A Delsarte–Yudin test of the axes through an extended cyclic code of length 22 and dimension 9 over GF(2) as a ground state of exp(−r²) on ℝP²¹

N = 256 undirected axes in ℝ²² act as classical particles. Two at an angle θ have the distance r = sin θ. The energy E sums exp(−r²) over all 32640 pairs, and E₀ is its minimum. The candidate is the axes through the sequences of length 21 over GF(2) that obey the linear recurrence with characteristic polynomial z⁹ + z⁸ + z⁷ + z⁶ + z⁴ + z³ + z² + 1, each followed by its sum, with each symbol replaced by ±1 and the whole vector normalized.

Bounds are rounded outwards (lower ones down, upper ones up). Unlike other decimals, differences from a bound (also as percentages) use its printed value.

Words that differ in w places have the inner product 1 − (1/11)w. The code is linear, and listing it gives each word's partners as 21 at w = 6, 66 at w = 8, 168 at w = 10, 168 at w = 12, 66 at w = 14, 21 at w = 16, 1 at w = 22. Opposite points share an axis, so the counts at ± each inner product are added and halved.

With t = cos²θ, a pair has f(t) = exp(t − 1). The zonal polynomials of ℝP²¹ are P₁ = (22t − 1)/21, P₂ = (208t² − 48t + 1)/161, P₃ = (1456t³ − 728t² + 78t − 1)/805, P₄ = (8704t⁴ − 7168t³ + 1680t² − 112t + 1)/3105, P₅ = (330752t⁵ − 391680t⁴ + 152320t³ − 22400t² + 1050t − 7)/70035, … Decimals are calculated from unrounded values, and then rounded.
t | partners n | f | P₁ | P₂ | P₃ | P₄ | P₅
1/121 | 168 | 0.3709324 | −3/77 | 9041/2357201 | −0.00050220 | 5.9620×10⁻⁵ | 3.3112×10⁻⁶
9/121 | 66 | 0.3962857 | 1/33 | −2969/336743 | 0.0017058 | −0.00023168 | −1.9737×10⁻⁵
25/121 | 21 | 0.4523096 | 13/77 | −559/2357201 | −0.0038753 | 0.00071372 | 0.00011345
So E/N = ½ Σ n f = 48.985. The candidate's structure factors S_k = 1 + Σ n P_k are S₁ = 0, S₂ = 356096/336743, S₃ = 0.94683, S₄ = 1.0097, S₅ = 1.0016, so it's a 1-design. Any configuration's S_k are sums of squares, and for h = Σ c_k P_k,
2E/N = 256c₀ − h(1) + Σ n (f − h) + Σ_(k≥1) c_k S_k.
A bound needs h ≤ f and c₁, c₂, … ≥ 0.

Interpolating f at its own 1/121, 1/121, 9/121, 9/121, 25/121, 25/121 gives Newton coefficients 0.3709324, 0.3709324, 0.1896221, 0.0639069, 0.01651917, 0.003377613, and h = 0.3857178 + 0.3955958 P₁ + 0.1689446 P₂ + 0.04181304 P₃ + 0.006871681 P₄ + 0.0007151918 P₅. It proves E₀/N ≥ 48.8720, and misses the candidate by (c₂S₂ + c₃S₃ + c₄S₄ + c₅S₅)/2 ≈ 0.113.

In an ideal 2-design, the 255 partners would have Σt = 117/11, Σt² = 5/11. Radau quadrature puts them at 0 and the root of 117t − 5, that is at 0, 0.0427, with weights 6.11, 248.89. Let h touch f nearby. The divided differences of f at 0, 1/15, 1/15 are
order 0: 0.3678794, 0.3932407, 0.3932407
order 1: 0.3804192, 0.3932407
order 2: 0.1923229
Newton's products expand as
t = 1/22 + (21/22) P₁
t(t − 1/15) = 7/2640 + (112/715) P₁ + (161/208) P₂
So h = 0.3856812 + 0.3932535 P₁ + 0.1488653 P₂. The slack f − h = t(t − 1/15)² f⁽³⁾(ξ)/6 is nonnegative, like every derivative of f. Hence E₀/N ≥ (256c₀ − h(1))/2 ≈ (256 × 0.3856812 − 0.9278)/2, and
48.9032 ≤ E₀/N ≤ 48.9850.

These bounds differ by 0.0818, which is 42% of the 0.194 saved over random positions. Of the slack, 0.2% comes from t = 1/121, under 0.1% from t = 9/121, 3.5% from t = 25/121 and 96.3% from S₂.

Lower degrees give 48.902 (degree 1, contacts at 0.042).